The three lowest ³Pᵉ levels of Li⁺, with the nucleus screened at κ = 0.01

Two electrons move in continuous space around a fixed nucleus of charge 3. In atomic units,
H = p₁²/2 + p₂²/2 − 3exp(−0.01r₁)/r₁ − 3exp(−0.01r₂)/r₂ + 1/r₁₂.
The ³Pᵉ sector has L = 1, even parity and antisymmetry in the positions of 1 and 2. It has no s orbitals, so its continuum starts at E∞, the screened 2p energy of Li²⁺. Enclose its lowest levels E₁ ≤ E₂ ≤ E₃, relative to the binding energies Bₖ = E∞ − Eₖ, taking the bound on E₄ from a homotopy.

Bounds and the final ranges are rounded outwards (lower ends down, upper ends up), but Ritz values along the path to the nearest. Gaps, shortfalls and margins come from the printed numbers, unless stated otherwise.

The start. Dropping 1/r₁₂ leaves H(0), two electrons in −3exp(−0.01r)/r. Counting nodes in interval arithmetic gives −1.0952483593 ≤ E∞ ≤ −1.0952483591. Every other orbital with l ≥ 1 lies above −0.48, and twice that exceeds E∞, so below E∞ one electron stays in 2p. Screening raises a level by between 0 and 0.03:
orbital | Coulomb | screened ≥ | Coulomb + 0.03
2p | −1.12500 | −1.09525 | −1.09500
3p | −0.50000 | −0.47062 | −0.47000
4p | −0.28125 | −0.25238 | −0.25125
5p | −0.18000 | −0.15175 | −0.15000
6p | −0.12500 | −0.09750 | −0.09500
7p | −0.09184 | −0.06519 | −0.06184
8p | −0.07031 | −0.04460 | −0.04031
9p | −0.05556 | −0.03087 | −0.02556
10p | −0.04500 | −0.02140 | −0.01500
11p | −0.03719 | −0.01473 | −0.00719
Adding E∞, the lowest ³Pᵉ levels of H(0) are at least −2.1905 (2p²), −1.5659 (2p3p), −1.3477 (2p4p), −1.2470 (2p5p), −1.1928 (2p6p), −1.1605 (2p7p), −1.1399 (2p8p), −1.1262 (2p9p), −1.1167 (2p10p) and −1.1100 (2p11p).

The homotopy. H(t) = H(0) + t/r₁₂ increases with t, so a lower bound on a level holds for all later t. Each step picks a t at which level j is still under the known bound ρ on level j + 1, and bounds level j by Temple's inequality, Eⱼ ≥ ⟨H⟩ − σ²/(ρ − ⟨H⟩), for a function of 117 terms with variance σ². It starts from H(0)'s level 8, and rounds each bound down:
t | known | ⟨H(t)⟩ | σ² | new
0.325 | E₈ ≥ −1.1262 | −1.12653 | 9.63e-8 | E₇ ≥ −1.1269
0.65 | E₇ ≥ −1.1269 | −1.12731 | 2.46e-7 | E₆ ≥ −1.128
0.975 | E₆ ≥ −1.128 | −1.12865 | 3.52e-7 | E₅ ≥ −1.1292
1 | E₅ ≥ −1.1292 | −1.15296 | 6.17e-7 | E₄ ≥ −1.153
So the index falls from 8 to 4, and that level's Ritz value at t = 1 is −1.1530.

The lowest Ritz values along the path, in the homotopy's space of 117 terms:
t | E₁ | E₂ | E₃ | E₄ | E₅
0 | −2.1905 | −1.5659 | −1.3476 | −1.2470 | −1.1927
0.25 | −2.0699 | −1.4959 | −1.3071 | −1.2206 | −1.1743
0.5 | −1.9542 | −1.4306 | −1.2693 | −1.1961 | −1.1572
0.75 | −1.8433 | −1.3702 | −1.2343 | −1.1735 | −1.1415
1 | −1.7372 | −1.3147 | −1.2023 | −1.1530 | −1.1273

Temple and Lehmann. Take the bound on E₄ as ρ = −1.153. No level lies between E₃ and ρ, so (H − E₃)(H + 1.153) ≥ 0. Any ψ with ⟨H⟩ < −1.153 and variance σ² then gives E₃ ≥ ⟨H⟩ − σ²/(−1.153 − ⟨H⟩). Temple's bound uses the third Rayleigh–Ritz function, and Lehmann's the function that maximizes the right-hand side, among
ψ = AP(Ω) exp(−1.5r₁ − 0.65r₂) + AP(Ω − 2) exp(−2.2r₁ − 2.2r₂) − (1 ↔ 2),
where wⱼ = xⱼ + iyⱼ, A = w₁z₂ − z₁w₂, and each P(n) is any polynomial of degree n in r₁, r₂, r₁₂ (absent for n < 0). The table gives the Ritz upper bound, that function's variance, the two lower bounds, and the gap from Lehmann to Ritz.
Ω | terms | Ritz | σ² | Temple | Lehmann | gap/B₃ | seconds
1 | 4 | −0.63 | 0.426 | – | – | – | 0.06
2 | 11 | −1.189 | 0.0122 | −1.53 | −1.31 | 1.1 | 0.2
3 | 23 | −1.2015 | 8.73e-4 | −1.220 | −1.2073 | 0.054 | 0.3
4 | 42 | −1.20228 | 1.194e-4 | −1.2048 | −1.20282 | 0.0050 | 0.5
5 | 69 | −1.202326 | 4.35e-6 | −1.202415 | −1.202363 | 3.5e-4 | 1
6 | 106 | −1.2023273 | 3.95e-7 | −1.2023354 | −1.2023303 | 2.8e-5 | 2
7 | 154 | −1.20232736 | 2.80e-8 | −1.20232793 | −1.20232768 | 3.0e-6 | 4
Up to Ω = 1 the Ritz value exceeds −1.153, so no lower bound is given. At Ω = 3, by the unrounded values, Lehmann gives up about 3.0e-4 in ⟨H⟩ to cut σ² from 8.73e-4 to 2.89e-4. Interval arithmetic certifies −1.20232768 ≤ E₃ ≤ −1.20232736, and the upper bound gives the scale B₃ ≈ 0.1071.

A certificate of 10 terms:
ψ = (1 − 0.684r₂ + 0.0573r₁₂ + 0.148r₂² − 0.0375r₂r₁₂ − 0.0205r₂³ + 0.00407r₂²r₁₂ + 0.00162r₂⁴) A exp(−1.5r₁ − 0.65r₂) + (−0.235r₁r₂ + 0.478r₂r₁₂) A exp(−2.2r₁ − 2.2r₂) − (1 ↔ 2)
has ⟨H⟩ ≈ −1.20173 and σ² ≈ 2.94e-4. Subtracting 2.94e-4/0.04873 gives E₃ ≥ −1.2078, which is 0.051 B₃ short of the upper bound. Refitting without each term in turn, with unrounded coefficients, multiplies the shortfall by 6.1, 5.3, 1.5, 2.9, 1.9, 2.1, 1.9, 3.1, 1.2, 1.8.

Where the slack in E₃ is. By quadrature, each range of the larger distance holds these shares of the Ritz function's probability and variance:
max(r₁, r₂) | probability at Ω = 6 | σ² at Ω = 3 | σ² at Ω = 6
below 0.7 | < 0.1% | 31.4% | 33.4%
0.7 to 3 | 4.1% | 41.3% | 39.0%
3 to 10 | 32.4% | 20.7% | 19.6%
10 to 30 | 63.5% | 6.6% | 8.0%
above 30 | < 0.1% | < 0.1% | < 0.1%

Level 2. The lower bound on E₃, rounded down, now serves as ρ = −1.203, with
ψ = AP(Ω) exp(−1.5r₁ − 1.1r₂) + AP(Ω − 2) exp(−2.2r₁ − 2.2r₂) − (1 ↔ 2).
Ω | terms | Ritz | σ² | Temple | Lehmann | gap/B₂ | seconds
1 | 4 | −1.2187 | 0.0807 | −6.4 | −1.74 | 2.4 | 0.05
2 | 11 | −1.3058 | 0.0124 | −1.43 | −1.334 | 0.13 | 0.2
3 | 23 | −1.3137 | 0.00188 | −1.331 | −1.3158 | 0.0096 | 0.4
4 | 42 | −1.31460 | 1.86e-4 | −1.3163 | −1.31474 | 6.4e-4 | 0.6
5 | 69 | −1.3146633 | 1.34e-5 | −1.31479 | −1.3146726 | 4.2e-5 | 1
6 | 106 | −1.31466672 | 7.94e-7 | −1.3146739 | −1.31466746 | 3.4e-6 | 3
7 | 154 | −1.314666873 | 4.24e-8 | −1.31466726 | −1.314666967 | 4.3e-7 | 4
At Ω = 2, by the unrounded values, Lehmann gives up about 0.0050 in ⟨H⟩ to cut σ² from 0.0124 to 0.00323. So −1.314666967 ≤ E₂ ≤ −1.314666873, and the upper bound gives the scale B₂ ≈ 0.2194.

A certificate of 9 terms:
ψ = (r₂ − 0.142r₁ + 0.294r₁₂ − 0.479r₂² − 0.125r₂r₁₂ + 0.0826r₂³ − 0.0147r₂⁴) A exp(−1.5r₁ − 1.1r₂) + (1.27 + 1.48r₂) A exp(−2.2r₁ − 2.2r₂) − (1 ↔ 2)
has ⟨H⟩ ≈ −1.31377 and σ² ≈ 4.59e-4. Subtracting 4.59e-4/0.11077 gives E₂ ≥ −1.3180, which is 0.015 B₂ short of the upper bound. Refitted without each term in turn, the shortfall grows by factors of 6.5, 2.2, 11, 4.1, 7.4, 1.9, 3.4, 7.5, 2.5.

What mattered for E₂. With the space at Ω = 6 restricted in one way at a time, the unrounded bounds lie this far from the unrounded Ritz value at Ω = 7, in units of B₂:
restriction | terms | Ritz above | Lehmann below
full space | 106 | 6.9e-7 | 2.7e-6
without exp(−2.2r₁ − 2.2r₂) | 84 | 3.4e-6 | 4.6e-5
no r₁₂ in P | 37 | 0.0086 | 0.048
even powers of r₁₂ in P | 64 | 1.5e-4 | 0.015
P linear in r₁₂ | 64 | 3.6e-5 | 0.0019
P quadratic in r₁₂ | 83 | 1.1e-6 | 5.5e-5

Level 1. The lower bound on E₂, rounded down, now serves as ρ = −1.315, with
ψ = AP(Ω) exp(−1.5r₁ − 1.5r₂) + AP(Ω − 2) exp(−3.3r₁ − 3.3r₂) − (1 ↔ 2).
Ω | terms | Ritz | σ² | Temple | Lehmann | gap/B₁ | seconds
0 | 1 | −1.69 | 0.0578 | −1.85 | −1.85 | 0.25 | 0.03
1 | 3 | −1.7340 | 0.00694 | −1.751 | −1.7431 | 0.014 | 0.04
2 | 8 | −1.73712 | 4.35e-4 | −1.7382 | −1.73768 | 8.7e-4 | 0.2
3 | 16 | −1.7372074 | 5.19e-5 | −1.73734 | −1.737275 | 1.1e-4 | 0.3
5 | 47 | −1.7372154 | 1.30e-6 | −1.7372185 | −1.7372172 | 2.8e-6 | 1
So −1.7372172 ≤ E₁ ≤ −1.7372154, and the upper bound gives the scale B₁ ≈ 0.6420.

A certificate of 8 terms:
ψ = (1 + 0.22r₁₂ + 0.12r₂² − 0.015r₁r₂ − 0.017r₁₂² + 0.0082r₂³ − 0.03r₁r₂² + 0.019r₁r₂r₁₂) A exp(−1.5r₁ − 1.5r₂) − (1 ↔ 2)
has ⟨H⟩ ≈ −1.737152 and σ² ≈ 1.13e-4. Subtracting 1.13e-4/0.422152 gives E₁ ≥ −1.73742, which is 3.2e-4 B₁ short of the upper bound. Refitted without each term in turn, the shortfall grows by factors of 390, 70, 7.8, 1.3, 5.2, 1.3, 5.8, 8.1.

Uncertified moments of three trial functions for E₁, where a cusp is the mean logarithmic slope of ψ/A at contact:
function | Ritz, Ω = 2 | Lehmann, Ω = 2 | Ritz, Ω = 5
⟨r₁⟩ = ⟨r₂⟩ | 1.903 | 1.887 | 1.906
⟨r₁₂⟩ | 2.833 | 2.804 | 2.839
⟨1/r₁₂⟩ | 0.4153 | 0.4190 | 0.4149
cusp in r₁ (Kato's value: −1.5) | −1.515 | −1.510 | −1.493
cusp in r₁₂ (Kato's value: 0.25) | 0.199 | 0.221 | 0.248

What the starting level buys:
start at t = 0 | steps in t | E₄ ≥ | margin over E₃'s upper bound, in B₃
E₄ ≥ −1.247 | none | −1.247 | too low
E₅ ≥ −1.1928 | 0.525 | −1.1944 | 0.074
E₆ ≥ −1.1605 | 0.44, 0.88 | −1.1633 | 0.36
E₇ ≥ −1.1399 | 0.375, 0.75, 1 | −1.1531 | 0.46
E₈ ≥ −1.1262 | 0.325, 0.65, 0.975, 1 | −1.153 | 0.46
E₉ ≥ −1.1167 | 0.285, 0.565, 0.855, 1, 1 | −1.153 | 0.46
E₁₀ ≥ −1.11 | 0.25, 0.495, 0.745, 1, 1, 1 | −1.153 | 0.46

What follows. One unit of energy is about 27.211 eV, and the approximate values come from the lower ends. The last 2 columns show how far each lower bound falls short of the best upper one, divided by that level's scale.
k | Bₖ | ≈ Bₖ in eV | H(0) | Lehmann
1 | 0.6419670 to 0.6419689 | 17.5 | 0.71 | 2.8e-6
2 | 0.219418513 to 0.219418608 | 5.97 | 1.1 | 4.3e-7
3 | 0.10707900 to 0.10707933 | 2.91 | 1.4 | 3.0e-6
The fourth ³Pᵉ level is bound by at most 0.058.